Free energy of the spin-½ XYZ model on the deltoidal trihexagonal lattice at T = 10

The infinite deltoidal trihexagonal lattice has sites A to F in each cell (x,y). The bonds are A–B, A–C, A–F(0,−1), B–D(−1,0), B–E, B–E(0,−1), C–D, C–E, C–E(1,−1), D–F, E–F, E–F(−1,0) and their translates, where a bare letter means cell 0. Each site has Pauli matrices X, Y, Z, and H is the sum of XᵢXⱼ − 2 YᵢYⱼ + 4 ZᵢZⱼ over bonds. Bound f = −T ln tr e^(−H/T) per site.

Bounds are rounded outwards (lower ones down, upper ones up). Gaps and their scale Δ come from the printed numbers, and Δ is rounded up.

Cover the lattice with copies of a tile of N sites. The product of their Gibbs states gives Nf ≤ −T ln tr e^(−H_tile/T) + ⟨cut bonds⟩ (Gibbs–Bogoliubov). For a lower bound, put bonds related by H's symmetries in one class, and divide each coupling in the tile by the share of its class that the tiles keep. H is then the mean of that tiling's symmetric images, and as f is concave in H, Nf is at least the scaled tile's free energy.

The tile 1 = A, 2 = B, 3 = C, 4 = D, 5 = E, 6 = F has the trace e^(2.84) + e^(2.83) + e^(1.84) + e^(1.68) + e^(1.53) + … ≈ 127.896, and the cut bonds average zero, so f ≤ −8.0853. Scaling 1–2, 1–3, 3–4, 4–6 by 3/2 and 2–5, 3–5, 5–6 by 2 makes the trace e^(4.87) + e^(4.85) + e^(3.21) + e^(2.97) + e^(2.74) + … ≈ 455.6, so f ≥ −10.2027.

Now order the sites by y, then x, then letter. Give each a shield, a few earlier sites, and let h be its bonds to earlier sites. By strong subadditivity, f is at least the mean over sites of ⟨h⟩ − T[S(site and shield) − S(shield)]. Each term alone is at least −T ln λmax(R), where R is e^(−h/T) traced over the site.
A has the earlier neighbour F(0,−1), and R = 2.200. Its shield then grows by E(1,−1), D(−1,0), E(0,−1).
B has the earlier neighbours A, D(−1,0), E(0,−1), and R has eigenvalues 2.200 (×4), 2.456 (×2), 3.741 (×2). Its shield then grows by F(−1,0).
C has the earlier neighbours A, E(1,−1), and R has eigenvalues 2.000, 2.170, 2.683, 2.811. Its shield then grows by F(−1,0), B.
D has the earlier neighbour C, and R = 2.200. Its shield then grows by E(1,−1), F(−1,0), B.
E has the earlier neighbours C, B, F(−1,0), and R has eigenvalues 2.200 (×4), 2.456 (×2), 3.741 (×2). Its shield then grows by D.
F has the earlier neighbours E, D, and R has eigenvalues 2.000, 2.170, 2.683, 2.811. Its shield then grows by E(2,−1), E(1,−1).
So −(5/3) ln(2.200 × 3.741 × 2.811 × 2.200 × 3.741 × 2.811) gives f ≥ −10.48. The Markov entropy decomposition instead minimizes that mean over density matrices that agree wherever their images under H's symmetries overlap, with shields grown to k sites. Its gap to the best tiling's f ≤ −8.0853 is given relative to Δ = 2.28, the most that the best lower bound lets f lie below −T ln 2.
k | unknown averages | f ≥ | gap/Δ | time
1 | 48 | −9.9745 | 83% | 0.3 s
2 | 48 | −9.5514 | 64% | 0.2 s
3 | 147 | −9.3971 | 58% | 0.3 s
4 | 567 | −9.2025 | 49% | 2 s

These are some uncertified averages in the density matrices that attain those bounds.
average | k = 1 | k = 2 | k = 4
⟨XX⟩ on A, B | 0.003 | −0.005 | −0.008
⟨YY⟩ on A, B | 0.104 | 0.132 | 0.123
⟨ZZ⟩ on A, B | −0.631 | −0.555 | −0.538
⟨XX⟩ on B, E | 0.006 | 0.004 | −0.002
⟨YY⟩ on B, E | 0.095 | 0.118 | 0.101
⟨ZZ⟩ on B, E | −0.639 | −0.626 | −0.604
⟨ZZ⟩ on A, E(1,−1) | 0.944 | 0.523 | 0.484
⟨ZZ⟩ on A, D(−1,0) | 0.936 | 0.842 | 0.367
⟨ZZ⟩ on C, B | 0.947 | 0.923 | 0.538

With translations as the only lattice symmetry, k = 3 gives −9.6738. For comparison, the high-temperature series −T ln 2 − 21T⁻¹ + 16T⁻² − (91/2)T⁻³ is no bound. It is set beside the bounds on f here.
T | k = 3 ≥ | tiles ≤ | series
40 | −28.293 | −28.026 | −28.242
20 | −15.023 | −14.455 | −14.879
10 | −9.398 | −8.085 | −8.917
5 | −8.126 | −5.620 | −7.390
5/2 | −8.072 | −5.027 | −10.485